Randomly cut springs in a harmonic fluorite lattice AB₂: the zero-point energy

Atoms of mass 1 (A) and 3 (B) on an infinite fluorite lattice AB₂ move in three dimensions. A spring along the unit vector d costs ½K(d·(x_i − x_j))², with K = 3 to first neighbours (8/3 springs per atom) and K = 1 to second neighbours (B–B only, 2 springs per atom). Independently, with probability 1/2, each spring is removed.
Bound the quantum ground-state energy per atom, e, with ħ = 1.

Bounds and ranges, including those in percent, are rounded outwards (lower ends down, upper ends up). Gaps and other percentages come from the printed bounds.

Let ξ = 1 or 0 be the factor on a spring's stiffness, so that ξ_k = ⟨ξᵏ⟩ = 1/2 for every k ≥ 1. With D the force-constant matrix in mass-weighted coordinates, e = ½ tr √D per atom. This is 2.6654 to 2.6669 if every ξ = 1, and 0 if every ξ = 0. It is jointly concave in the ξ's and, as a trace norm, jointly convex in their square roots. By Jensen's inequality, the uniform crystal with ξ = 1/2 gives e ≤ 1.886, and that with ξ = 1/4 = ⟨√ξ⟩² gives e ≥ 1.332. The latter is also the energy of two pure domains, up to rounding.

At most μ₀ = 7/3 modes per atom can have ω > 0. The moments μ_k = tr Dᵏ per atom are sums over closed walks on the springs. Staying on one has the weight K(1/m_i + 1/m_j), and stepping to another at the same atom ±K/m times the cosine of their angle. Using one spring j times brings a factor ξ_j:
μ₁ = 12ξ₁ = 6
μ₂ = (392/9)ξ₂ + (404/9)ξ₁² = 33
μ₃ = (4624/27)ξ₃ + (4648/9)ξ₁ξ₂ + (2312/27)ξ₁³ = 2029/9
μ₄ = (55328/81)ξ₄ + (221504/81)ξ₁ξ₃ + (126388/81)ξ₂² + (60472/27)ξ₁²ξ₂ − (15824/81)ξ₁⁴ = 136325/81

Now 2e sums ω over the modes, and μ_k sums ω²ᵏ. By Hölder's inequality, e ≤ ½√(μ₀μ₁) ≤ 1.871 and e ≥ ½√(μ₁³/μ₂) ≥ 1.279. Polynomials that are nonnegative for ω ≥ 0 and have no odd power beyond ω, summed over the modes, do better:
(ω − 1)²(ω − 2.5)²(ω² + 7ω + 14.75) = ω⁶ − 17ω⁴ + 138.1875ω² − 214.375ω + 92.1875 ≥ 0, so 428.75e ≤ 92.1875μ₀ + 138.1875μ₁ − 17μ₂ + μ₃, or e ≤ 1.653.
ω(ω − 1.5)²(ω − 3)²(44ω³ + 396ω² + 1251ω + 1458) = 44ω⁸ − 1026ω⁶ + 8322.75ω⁴ − 33716.25ω² + 29524.5ω ≥ 0, so 59049e ≥ 33716.25μ₁ − 8322.75μ₂ + 1026μ₃ − 44μ₄, or e ≥ 1.437.

Such polynomials with n double roots need the moments up to μ_2n, and the best roots are Gauss nodes. The moments are exact, from an expansion in the fluctuations of ξ with the listed number of terms.
n | μ_2n/μ_(2n−1) | terms | e ≥ | e ≤ | gap/upper bound | seconds from n − 1 to n
2 | 7.47 | 8151 | 1.451 | 1.649 | 12% | 0.02
3 | 8.13 | 130593 | 1.525 | 1.613 | 5.5% | 0.3
4 | 8.47 | 2094525 | 1.547 | 1.600 | 3.3% | 8
In all, 1.547 ≤ e ≤ 1.600.

The random mixture lies 16.0% to 20.1% above two pure domains. At other probabilities, with n = 3:
probability | μ₁ | μ₂ | e ≥ | e ≤ | excess over domains
0.1 | 10.8 | 75.56 | 2.440 | 2.509 | 1.6% to 4.6%
0.25 | 9 | 695/12 | 2.129 | 2.236 | 6.4% to 11.9%
0.75 | 3 | 493/36 | 0.8135 | 0.8399 | 22.0% to 26.1%
0.9 | 1.2 | 1081/225 | 0.3380 | 0.3436 | 26.7% to 29.0%